Rabi model with a Kerr term: which of two sectors lies lower

A doublet (σz = ±1, σ₊ = σ₋† = |↑⟩⟨↓|) couples to an untruncated oscillator a. In units of a's quantum,
H = a†a + 1.5σz + 0.05a†²a² + 0.8(a + a†)(σ₊ + σ₋).
E₁ is the lowest energy among the states that H connects to |0,↓⟩ (no quanta), and E₂ the same for |0,↑⟩. Enclose E₂ − E₁.

Bounds are rounded outwards (lower ones down, upper ones up), and pivots are rounded down. Gaps come from the printed numbers.

First sector. aσ₊ annihilates |0,↓⟩, and a†σ₊ and a†σ₋ alternately generate |0,↓⟩, |1,↑⟩, |2,↓⟩, |3,↑⟩, |4,↓⟩, …. In this chain d(n) = ⟨n|H|n⟩ and β(n) = ⟨n−1|H|n⟩², counting sites from 0.
|2j,↓⟩: d(2j) = 2j − 1.5 + 0.05(2j)(2j−1) = 0.2j² + 1.9j − 1.5, β(2j) = 0.64(2j).
|2j+1,↑⟩: d(2j+1) = (2j+1) + 1.5 + 0.05(2j+1)(2j) = 0.2j² + 2.1j + 2.5, β(2j+1) = 0.64(2j+1).
Thus d = −1.5, 2.5, 0.6, 4.8, 3.1, 7.5, 6, 10.6, … and β = 0, 0.64, 1.28, 1.92, 2.56, 3.2, 3.84, 4.48, ….

Second sector. aσ₋ annihilates |0,↑⟩, and a†σ₋ and a†σ₊ alternately generate |0,↑⟩, |1,↓⟩, |2,↑⟩, |3,↓⟩, |4,↑⟩, ….
|2j,↑⟩: d(2j) = 2j + 1.5 + 0.05(2j)(2j−1) = 0.2j² + 1.9j + 1.5, β(2j) = 0.64(2j).
|2j+1,↓⟩: d(2j+1) = (2j+1) − 1.5 + 0.05(2j+1)(2j) = 0.2j² + 2.1j − 0.5, β(2j+1) = 0.64(2j+1).
Thus d = 1.5, −0.5, 3.6, 1.8, 6.1, 4.5, 9, 7.6, … and β = 0, 0.64, 1.28, 1.92, 2.56, 3.2, 3.84, 4.48, ….

In the first sector, ψ = (50, −11, 6, −1) has Σψ² = 2658 and Σdψ² = −3750 + 302.5 + 21.6 + 4.8 = −3421.1, and the links subtract 2(550√0.64 + 66√1.28 + 6√1.92) ≥ 1045.9, so ⟨H⟩ ≤ (−3421.1 − 1045.9)/2658 ≤ −1.68. For any weight q > 0, a link can lower the energy by at most qψ(n)² + (β/q)ψ(n−1)², by a completed square. So H ≥ diag R, with R(n) = d(n) − q(n) − β(n+1)/q(n+1) and q(0) = 0. In the second sector, q(2j) = 1.25(2j) and q(2j+1) = 0.64(2j+1) give
R(2j) = 0.2j² + 1.9j + 1.5 − 1.25(2j) − 1 = 0.2j² − 0.6j + 0.5,
R(2j+1) = 0.2j² + 2.1j − 0.5 − 0.64(2j+1) − 0.512 = 0.2j² + 0.82j − 1.652.
Beyond site 3, R(n) ≥ R(4) = 0.1 ≥ x = −1.08, so there the pivots of H − x, eliminated inwards by p(n) = d(n) − x − β(n+1)/p(n+1), are at least q(n). From q(4) = 5, rounding down:
p(3): 2.88 − 2.56/5 → 2.368
p(2): 4.68 − 1.92/2.368 → 3.869
p(1): 0.58 − 1.28/3.869 → 0.249
p(0): 2.58 − 0.64/0.249 → 0.009
All are positive, so E₂ ≥ −1.08 > −1.68 ≥ E₁.

Conversely, for E₂, ψ = (16, −50, 14, −7) has Σψ² = 3001 and Σdψ² = 384 − 1250 + 705.6 + 88.2 = −72.2, and the links subtract 2(800√0.64 + 700√1.28 + 98√1.92) ≥ 3135.5, so ⟨H⟩ ≤ (−72.2 − 3135.5)/3001 ≤ −1.068. For E₁, q(2j) = 2j and q(2j+1) = 2j+1 give
R(2j) = 0.2j² + 1.9j − 1.5 − 2j − 0.64 = 0.2j² − 0.1j − 2.14,
R(2j+1) = 0.2j² + 2.1j + 2.5 − (2j+1) − 0.64 = 0.2j² + 0.1j + 0.86.
Beyond site 3, R(n) ≥ R(4) = −1.54 ≥ x = −1.683, and from q(4) = 4:
p(3): 6.483 − 2.56/4 → 5.843
p(2): 2.283 − 1.92/5.843 → 1.954
p(1): 4.183 − 1.28/1.954 → 3.527
p(0): 0.183 − 0.64/3.527 → 0.001
Hence 0.6 ≤ E₂ − E₁ ≤ −1.068 + 1.683 = 0.615.

With more digits, and the two gaps' sum relative to the splitting of about 0.605:
last site kept | E₁ | E₂ | both gaps/splitting | decided | time
1 | [−2.04, −1.65] | [−1.25, −0.78] | 1.4 | yes | 6 ms
2 | [−1.688, −1.677] | [−1.094, −1.029] | 0.13 | yes | 6 ms
3 | [−1.68151, −1.68099] | [−1.0791, −1.0691] | 0.017 | yes | 7 ms
4 | [−1.681487, −1.681413] | [−1.0769, −1.0755] | 0.0024 | yes | 7 ms
6 | [−1.68145292, −1.68145268] | [−1.0762959, −1.0762894] | 1.1e-5 | yes | 7 ms
So 0.6051567 ≤ E₂ − E₁ ≤ 0.6051636 from the last row, against 1 without the coupling. The last row's upper states have ⟨a†a⟩ ≈ 0.0834 and ⟨σz⟩ ≈ −0.902, against ⟨a†a⟩ ≈ 1.04 and ⟨σz⟩ ≈ −0.699 (uncertified).

With the couplings scaled by λ:
λ | E₂ − E₁
0.25 | [0.970, 0.971]
0.5 | [0.887, 0.888]
0.75 | [0.761, 0.762]
1 | [0.605, 0.606]
1.25 | [0.434, 0.435]
1.5 | [0.269, 0.270]
2 | [0.0592, 0.0593]